Replacing the long-range repulsion in an acyclic C₁₂H₁₄ non-Kekulé diradical by a short-range lower bound

The molecule is C₁₂H₁₄, with the SMILES [CH2]C(=CC=CC=C)C=C([CH2])C=C. Its 12 carbons, numbered in that order, have one π orbital each, and the 11 bonds are 1–2–…–7, 8–9–10, 11–12, 2–8 and 9–11. The Hamiltonian is H = −t Σ hᵢⱼ + U Σ nᵢ↑nᵢ↓ + Σ Vᵢⱼ(nᵢ − 1)(nⱼ − 1), where hᵢⱼ = Σσ (c†ᵢσ cⱼσ + h.c.) hops along a bond. Here t = 2.4 eV and U = 11.26 eV. The geometry is idealized as flat, with bonds of 1.4 Å and 120° angles; 8–2–3–4, 3–2–8–9, 2–3–4–5, 3–4–5–6, 4–5–6–7, 2–8–9–11 and 8–9–11–12 are trans. The last sum has each pair of atoms once. At r Å apart, Vᵢⱼ is Ohno's form U/√(1 + (Ur/14.4)²) rounded to 0.01 eV, which at the shortest distances gives 7.59 eV at 1.40 Å, 5.25 eV at 2.425 Å and 4.68 eV at 2.80 Å.

E₀ is the lowest energy of this finite Pariser–Parr–Pople model with 12 π electrons. How much of the repulsion can a short-range model keep, while staying below it as an operator?

Bounds are rounded outwards (lower ones down, upper ones up), and the uniform repulsion W is rounded down. Errors come from the printed numbers.

Up to one-body terms the repulsion is ½Σᵢⱼ Vᵢⱼnᵢnⱼ, with Vᵢᵢ = U. Some of its rows are:
atom 1: 11.26, 7.59, 5.25, 4.68, 3.28, 2.77, 2.20, 5.25, 4.68, 5.25, 3.28, 2.77
atom 2: 7.59, 11.26, 7.59, 5.25, 3.67, 2.87, 2.31, 7.59, 5.25, 4.68, 3.67, 2.87
atom 3: 5.25, 7.59, 11.26, 7.59, 5.25, 3.67, 2.87, 5.25, 3.67, 3.28, 2.87, 2.31
atom 4: 4.68, 5.25, 7.59, 11.26, 7.59, 5.25, 3.67, 3.67, 2.87, 2.77, 2.31, 1.95
atom 5: 3.28, 3.67, 5.25, 7.59, 11.26, 7.59, 5.25, 2.87, 2.31, 2.20, 1.95, 1.67
atom 6: 2.77, 2.87, 3.67, 5.25, 7.59, 11.26, 7.59, 2.31, 1.95, 1.92, 1.67, 1.47

Put xᵢ = nᵢ − 1, so that Σxᵢ = 0; all eigenvalues below are on such neutral vectors. If V − W is positive semidefinite on them, dropping ½x·(V − W)x can only lower the energy. This is Onsager's argument, and it leaves the repulsion W and a one-body potential. The simpler model's ground state, tried in the full H, also gives an upper bound. A uniform on-site W can be as large as V's least eigenvalue, 1.952 eV, whose charge pattern is (0.20, −0.54, 0.27, −0.15, 0.03, 0.004, −0.03, 0.44, −0.52, 0.19, 0.25, −0.13). With W = 1.95 eV, the dropped term's mean in H's numerical ground state is spread over V's eigenvectors as follows.

eigenvalue v | ⟨x²⟩ along it | ½(v − 1.95)⟨x²⟩
1.952 | 0.6502 | 0.001
2.166 | 0.6259 | 0.068
2.530 | 0.5915 | 0.172
3.116 | 0.5266 | 0.307
3.761 | 0.5167 | 0.468
4.708 | 0.3266 | 0.450
6.645 | 0.1900 | 0.446
6.709 | 0.2981 | 0.709
8.895 | 0.1293 | 0.449
14.946 | 0.0769 | 0.500
23.751 | 0.0283 | 0.308

A small semidefinite program then chooses, for each of three ranges, a W that is positive semidefinite on neutral vectors and makes that mean nearly least, and V − W ⪰ 0 is checked exactly after rounding. The longest-ranged W is not shown. The table has each entry where some W isn't 0.

atom or pair | V | W on-site | W up to one bond
1 | 11.26 | 3.88 | 4.58
2 | 11.26 | 0.72 | 4.02
3 | 11.26 | 2.95 | 3.94
4 | 11.26 | 1.59 | 4.05
5 | 11.26 | 3.14 | 3.07
6 | 11.26 | 1.38 | 3.98
7 | 11.26 | 5.11 | 7.32
8 | 11.26 | 3.39 | 3.24
9 | 11.26 | 0.78 | 3.97
10 | 11.26 | 3.20 | 4.90
11 | 11.26 | 1.63 | 4.71
12 | 11.26 | 4.50 | 5.90
1–2 | 7.59 | 0 | 1.33
2–3 | 7.59 | 0 | 1.24
2–8 | 7.59 | 0 | 1.03
3–4 | 7.59 | 0 | 1.16
4–5 | 7.59 | 0 | 0.91
5–6 | 7.59 | 0 | 0.35
6–7 | 7.59 | 0 | 2.27
8–9 | 7.59 | 0 | 0.90
9–10 | 7.59 | 0 | 1.39
9–11 | 7.59 | 0 | 1.27
11–12 | 7.59 | 0 | 1.96

Each interacting model's energy is certified by Barta's inequality in Lieb's cone of spin-reflection-positive states, in about 10 s. The best determinant found, with Sᶻ = 1, gives −22.064 eV, which is 1.400 eV above the last row's upper bound. Errors are measured from that bound, as shares of this correlation energy.

W | largest eigenvalue of V − W | dropped term's mean in H's state | Σ⟨nᵢ↑nᵢ↓⟩ in the simpler model | E₀ ≥ | E₀ ≤ | lower bound's error
none (Hartree) | 23.75 | 7.739 | degenerate | −33.220 | – | 697%
uniform on-site | 21.80 | 3.878 | 2.43 | −28.096 | −22.463 | 331%
on-site | 21.21 | 2.776 | 2.25 | −26.724 | −22.815 | 233%
up to one bond | 17.17 | 1.540 | 2.15 | −25.176 | −23.248 | 122%
up to two bonds | 11.47 | 0.674 | 2.05 | −24.176 | −23.420 | 51%
all of V | 0.00 | 0.000 | 1.98 | −23.465 | −23.464 | –

Cutting V off in the fluctuations x, while keeping the one-body potential, isn't safe. Taking U alone or U and the bonds' Vᵢⱼ as W leaves least eigenvalues of −9.31 and −11.41 eV in V − W, and gives energies of about −13.461 and −25.267 eV, the first of which is above E₀.